Josephson array at offset charge 1/2 on the chain: moment bootstrap

On the infinite chain, each site has a phase θ and an integer charge n = −i∂/∂θ. A site has 2 neighbours. With ν = n − 1/2 and θ_ij = θ_i − θ_j,
H = ½ Σ ν_i² − ¼ Σ_⟨ij⟩ cos θ_ij.
Bound the ground-state energy per site, e.

Bounds and proved ranges are rounded outwards (lower ends down, upper ends up). Gaps come from the rounded bounds.

A first lower bound is an uncertainty relation. Let C + iS = ¼ Σ_j exp i(θ − θ_j) around a site, so that C² + S² ≤ 1/4. For A = ν − i(3/4)S, A†A ≥ 0 reads ν² ≥ ¾C − (9/16)S². A site's energy is at least ½ν² − ½C ≥ (9/32)C² − (1/8)C − 9/128, so e ≥ −97/1152. Using instead ν² ≥ 1/4 and C ≤ 1/2 gives −1/8.

Trial states give the upper bounds 0.0457 from a mean-field product with ⟨n⟩ = 0.50 and |⟨exp iθ⟩| = 0.62; 0.0331 from a product of clusters of 4 sites; 0.0308, 0.0271, 0.0266 and 0.0265 from matrix-product states of bond dimension 2, 4, 8 and 12.

The bootstrap works with the moments of a large periodic lattice's ground state, which stays a ground state when averaged over the space group, complex conjugation, the global phase and (θ, ν) → (−θ, −ν). Let 1 be a neighbour of site 0, with a prime for another such neighbour, and average over the choices. Products are Weyl-ordered. Then
e = ½⟨ν²⟩ − ¼⟨cos(θ₀ − θ₁)⟩.
Minimizing this under constraints that the ground state obeys gives a lower bound. For any operators O, the matrix ⟨O†O′⟩ is positive (positivity), and ⟨[H, O]⟩ = 0 (stationarity). As no O can lower the energy, the matrix G(O, O′) = ½⟨O†[H, O′] + O′†[H, O]⟩ is positive too (stability). For example,
⟨[H, ν₀ exp i(θ₀ − θ₁)]⟩ = −1/8 − (1/8)⟨cos(θ₁ − θ₁′)⟩ − ⟨ν₀ν₁ cos(θ₀ − θ₁)⟩ + ⟨ν₀² cos(θ₀ − θ₁)⟩ + (1/8)⟨cos(2θ₀ − 2θ₁)⟩ + (1/8)⟨cos(2θ₀ − θ₁ − θ₁′)⟩ = 0
G(ν, ν) = ¼⟨cos(θ₀ − θ₁)⟩
G(exp(iθ), exp(iθ)) = 1/2
G(ν exp(iθ), ν exp(iθ)) = 1/8 + (3/2)⟨ν²⟩ + ¼⟨cos(θ₀ − θ₁)⟩
G(exp(iθ), ν exp(iθ)) = 1/4 + ⟨ν²⟩

The first rung is positivity for the operators 1, ν₀, and ν_j and exp ±iθ_0j for the 2 neighbours j of site 0. Later rungs add stationarity and stability, which grow with the moments in use, and these groups of operators (not counting any that the first rung has):
phases (15 operators): exp iθ within seven steps
far (24 operators): ν and exp iθ_ij on bonds with an end within four steps
two-step (6 operators): exp iθ_ik for two-step paths ijk that contain site 0
doubles (18 operators): exp 2iθ_ij on bonds with an end within two steps, and exp ±i(θ_ji + θ_jk) for paths ijk that contain site 0
kicks (38 operators): exp iθ_i times 1, ν_i, ν_j or exp iθ_ij on the same bonds
currents (24 operators): ν_i exp ±iθ_ij there
integers: ⟨O†N(N − 1)O′⟩ is positive for phase factors O, as N = n₀ or n₀ + n_j is a whole number
Each dual certificate is checked in interval arithmetic. Its residual is controlled by a priori bounds from ⟨ν²⟩ ≤ 0.76, which holds because e is at most the energy of n = 0.

Each row keeps the earlier constraints. Where there was a choice, the first column shows the gap that each candidate would leave, and the best was taken. Gaps to 0.0265 are relative to the best trial state's gain over the state n = 0, which is 1/8 − 0.0265 = 0.0985.
gap if added | added | moments | largest matrix | e ≥ | gap | seconds (other candidates excluded)
– | first rung | 7 | 8 | −0.0703 | 98% | 0.009
phases 98%, far 90%, two-step 89%, doubles 76%, kicks 66%, currents 70%, integers 66%, stationarity 98%, stability 98% | integers | 21 | 8 | −0.0387 | 66% | 0.01
phases 66%, far 57%, two-step 59%, doubles 48%, kicks 22%, currents 24%, stationarity 63%, stability 66% | kicks | 100 | 38 | 0.0050 | 22% | 0.05
phases 21%, far 22%, two-step 22%, doubles 22%, currents 15%, stationarity 18%, stability 16% | currents | 129 | 38 | 0.0119 | 15% | 0.07
phases 14%, far 15%, two-step 14%, doubles 14%, stationarity 15%, stability 15% | phases | 145 | 46 | 0.0125 | 14% | 0.09
far 14%, two-step 14%, doubles 14%, stationarity 14%, stability 14% | two-step | 175 | 46 | 0.0129 | 14% | 0.07
far 14%, doubles 13%, stationarity 14%, stability 14% | doubles | 206 | 56 | 0.0133 | 13% | 0.1
far 13%, stationarity 13%, stability 13% | far | 329 | 80 | 0.0141 | 13% | 0.2
stationarity 12%, stability 12% | stability | 668 | 80 | 0.0150 | 12% | 1
– | stationarity | 668 | 80 | 0.0156 | 11% | 1
The last rung has 63 stationarity equations. Its gap is 60% without integers, 14% without currents, 13% without doubles, 12% without far, 12% without two-step, 12% without stability, 12% without stationarity and still 11% without kicks or without phases.

Some optimal moments of the first and last rungs follow. They are uncertified, and quantities at an optimum use their unrounded values. Extremizing a moment on the last rung, with the energy held below the best trial state's, proves a range for it. A dash marks a first-rung moment that isn't in e.
moment | first rung | last rung | proved range
⟨ν²⟩ | 0.091 | 0.275 | 0.263 to 0.311
⟨cos(θ₀ − θ₁)⟩ | 0.463 | 0.487 | 0.420 to 0.515
⟨ν₀ν₁⟩ | – | −0.09 | −0.16 to 0.01
⟨cos(2θ₀ − 2θ₁)⟩ | – | 0.034 | −0.003 to 0.084
At the last optimum, G(exp(iθ), ν exp(iθ))² ≤ G(exp(iθ), exp(iθ)) G(ν exp(iθ), ν exp(iθ)) reads 0.525² ≤ 0.500 × 0.659. In all, 0.0156 ≤ e ≤ 0.0265.

With integers, kicks, currents, phases and two-step added, at other Josephson couplings:
factor | e ≥ | trial state's e | ⟨ν²⟩
1/4 | 0.0997 | 0.1039 | 0.249 to 0.268
1/2 | 0.0726 | 0.0803 | 0.249 to 0.294
2 | −0.125 | −0.101 | 0.26 to 0.49
4 | −0.446 | −0.401 | 0.31 to 0.76